A one-dimensional cluster A₃BC with contact forces

The real line holds three bosons A of mass 4, one particle B of mass 5 and one particle C of mass 5. H = Σpᵢ²/2mᵢ + Σgᵢⱼδ(xᵢ − xⱼ) over ten pairs (ħ = 1), where g(AA) = 1, g(AB) = −3, g(AC) = −1 and g(BC) = −1. Is A₃BC stable, and where is the bottom E of its spectrum?

Decimal bounds, including those on the margin of stability, are rounded outwards (lower ones down, upper ones up). Percentages come from the printed bounds.

A pair of reduced mass μ has the cusp exp(−κ|x|), with κ = −μg: κ(AA) = −1 × 2 = −2, κ(AB) = 3 × 20/9 = 20/3, κ(AC) = 1 × 20/9 = 20/9 and κ(BC) = 1 × 5/2 = 5/2. So AB is bound at −½ × 20/3 × 3 = −10, AC is bound at −½ × 20/9 × 1 = −10/9 and BC is bound at −½ × 5/2 × 1 = −5/4.

Hall–Post: the internal kinetic energy is the sum of the pairs' relative ones with weights (mᵢ + mⱼ)/22, and each weight divides that pair's energy. Dropping the AA repulsion leaves E ≥ −3 × 10/(9/22) − 3 × (10/9)/(9/22) − (5/4)/(5/11) = −9097/108 ≥ −84.2315.

Barta: E is at least the least Hψ/ψ of any positive ψ. The product ψ of the ten cusps cancels every δ, and decays in each gap at the rate a = Σκ of the pairs spanning it. With vᵢ = −∂ᵢ ln ψ/mᵢ, the ten orderings up to reflection have
ordering | a | v | Hψ/ψ = −Σ½mv² | probability, rounded to sum to 1
AAABC | 44/9, 124/9, 80/3, 55/6 | −11/9, −20/9, −29/9, 7/2, 11/6 | −7847/108 | 0.0431
AAACB | 44/9, 124/9, 80/3, 45/2 | −11/9, −20/9, −29/9, 5/6, 9/2 | −9287/108 | 0.0175
AABAC | 44/9, 124/9, 173/18, 55/6 | −11/9, −20/9, 5/6, 1/9, 11/6 | −829/36 | 0.1194
AABCA | 44/9, 124/9, 173/18, 44/9 | −11/9, −20/9, 5/6, 17/18, 11/9 | −6421/324 | 0.2239
AACAB | 44/9, 124/9, 253/18, 45/2 | −11/9, −20/9, −1/18, −19/9, 9/2 | −23461/324 | 0.0333
AACBA | 44/9, 124/9, 253/18, 44/9 | −11/9, −20/9, −1/18, 11/6, 11/9 | −7861/324 | 0.1531
ABAAC | 44/9, 253/18, 173/18, 55/6 | −11/9, −11/6, 10/9, 1/9, 11/6 | −2407/108 | 0.1171
ABACA | 44/9, 253/18, 173/18, 44/9 | −11/9, −11/6, 10/9, 17/18, 11/9 | −6181/324 | 0.2195
ACAAB | 44/9, 173/18, 253/18, 45/2 | −11/9, −17/18, −10/9, −19/9, 9/2 | −21781/324 | 0.0477
BAAAC | 45/2, 253/18, 173/18, 55/6 | −9/2, 19/9, 10/9, 1/9, 11/6 | −7607/108 | 0.0254
The least value, in AAACB, proves E ≥ −9287/108 ≥ −85.9908. The probabilities go as 1/Πa, and averaging with their unrounded values gives E ≤ −29.7412.

The v need not be a gradient. Squaring ∂ᵢ + mᵢvᵢ proves E ≥ −max Σ½mv² whenever the separation speeds of two neighbours, before and after their exchange, add up to at least −2g: −2 for AA, 6 for AB, 2 for AC and 2 for BC. The optimum rounds to this, with v reversed and negated in mirror images.
ordering | v | Σ½mv²
AAABC | −0.55, −1.55, −2.55, 2.08, 1.63 | 35.87325
AAACB | −0.36, −1.36, −2.36, 0.4, 2.85 | 35.80385
AABAC | −1.66, −2.66, 0.1, 1.47, 2.17 | 35.78145
AABCA | −1.73, −2.73, 0.6, 1.07, 2.37 | 35.88765
AACAB | −0.79, −1.79, −0.3, −1.06, 3.2 | 35.7286
AACBA | −1.42, −2.42, −0.39, 1.14, 2.88 | 35.96365
ABAAC | −2.7, −1.58, 1.66, 0.66, 1.87 | 35.94565
ABACA | −2.85, −1.46, 1.21, 1.18, 1.97 | 35.745
ACAAB | −1.34, −0.85, −0.34, −1.34, 3.27 | 35.9521
BAAAC | −3.11, 1.77, 0.77, −0.23, 1.28 | 35.83365
In AABCA, for instance, AA has 2 × (−1) = −2, AB has 3.33 + 2.67 = 6 with ABACA, BC has 0.47 + 1.53 = 2 with AACBA and CA has 1.3 + 0.7 = 2 with AABAC. Hence E ≥ −35.96365.

For an upper bound, let the rate in a gap depend freely on the two groups that it separates: a = 7.4 for A–A₂BC, 18.8 for B–A₃C, 9.5 for C–A₃B, 15.5 for A₂–ABC, 15.6 for AB–A₂C, 12.3 for AC–A₂B and 23.5 for BC–A₃.
ordering | probability, rounded to sum to 1 | v | Σ½mv² | contacts Σga
AAABC | 0.0685 | −1.85, −2.025, −2, 2.8, 1.9 | 51.67 | 7.4 + 15.5 − 70.5 − 9.5 = −57.1
AAACB | 0.0346 | −1.85, −2.025, −2, 0.94, 3.76 | 60.60 | 7.4 + 15.5 − 23.5 − 18.8 = −19.4
AABAC | 0.1308 | −1.85, −2.025, 0.64, 0.7, 1.9 | 26.08 | 7.4 − 46.5 − 36.9 − 9.5 = −85.5
AABCA | 0.1679 | −1.85, −2.025, 0.64, 0.98, 1.85 | 25.32 | 7.4 − 46.5 − 12.3 − 7.4 = −58.8
AACAB | 0.0521 | −1.85, −2.025, −0.02, −0.8, 3.76 | 51.67 | 7.4 − 15.5 − 15.6 − 56.4 = −80.1
AACBA | 0.1324 | −1.85, −2.025, −0.02, 1.64, 1.85 | 28.62 | 7.4 − 15.5 − 15.6 − 22.2 = −45.9
ABAAC | 0.1300 | −1.85, −1.64, 0.825, 0.7, 1.9 | 24.94 | −22.2 − 46.8 + 12.3 − 9.5 = −66.2
ABACA | 0.1668 | −1.85, −1.64, 0.825, 0.98, 1.85 | 24.18 | −22.2 − 46.8 − 12.3 − 7.4 = −88.7
ACAAB | 0.0657 | −1.85, −0.98, −0.825, −0.8, 3.76 | 47.23 | −7.4 − 12.3 + 15.6 − 56.4 = −60.5
BAAAC | 0.0512 | −3.76, 0.8, 0.825, 0.7, 1.9 | 47.99 | −56.4 + 15.6 + 12.3 − 9.5 = −38
The unrounded entries give E ≤ −32.6027, and sums of 3, 8 and 24 such functions, with identical particles told apart and then symmetrized, give −32.9241, −33.5531 and −33.6771 (2.8 s).

Against E ≤ −33.6771, relative gaps are 150% for Hall–Post, 155% for Barta and 6.5% for the unrounded v, whose bound is −35.8544 (20 ms). Dropping the AA repulsion lowers that to −46.071. Uncertified, the optimum's multipliers (and the trial state) give probability 0.126 (0.156) to ABACA, 0.132 (0.151) to AABCA and 0.115 (0.130) to AABAC, the trial state's three likeliest orderings, while ⟨δ⟩ is 2.48 (3.10) for AA, 6.78 (6.44) for AB, 4.18 (4.36) for AC and 5.61 (5.49) for BC.

The same bound on the fragments gives thresholds of at least −26.2771 for A + A₂BC, at least −25.1169 for C + A₃B, at least −19.4610 for AC + A₂B, at least −14.5812 for A₂ + ABC, at least −11.9060 for AB + A₂C, at least −2.4147 for B + A₃C and −5/4 for BC + A₃. So A₃BC is stable, by at least 7.4000, or about 22% of |E|.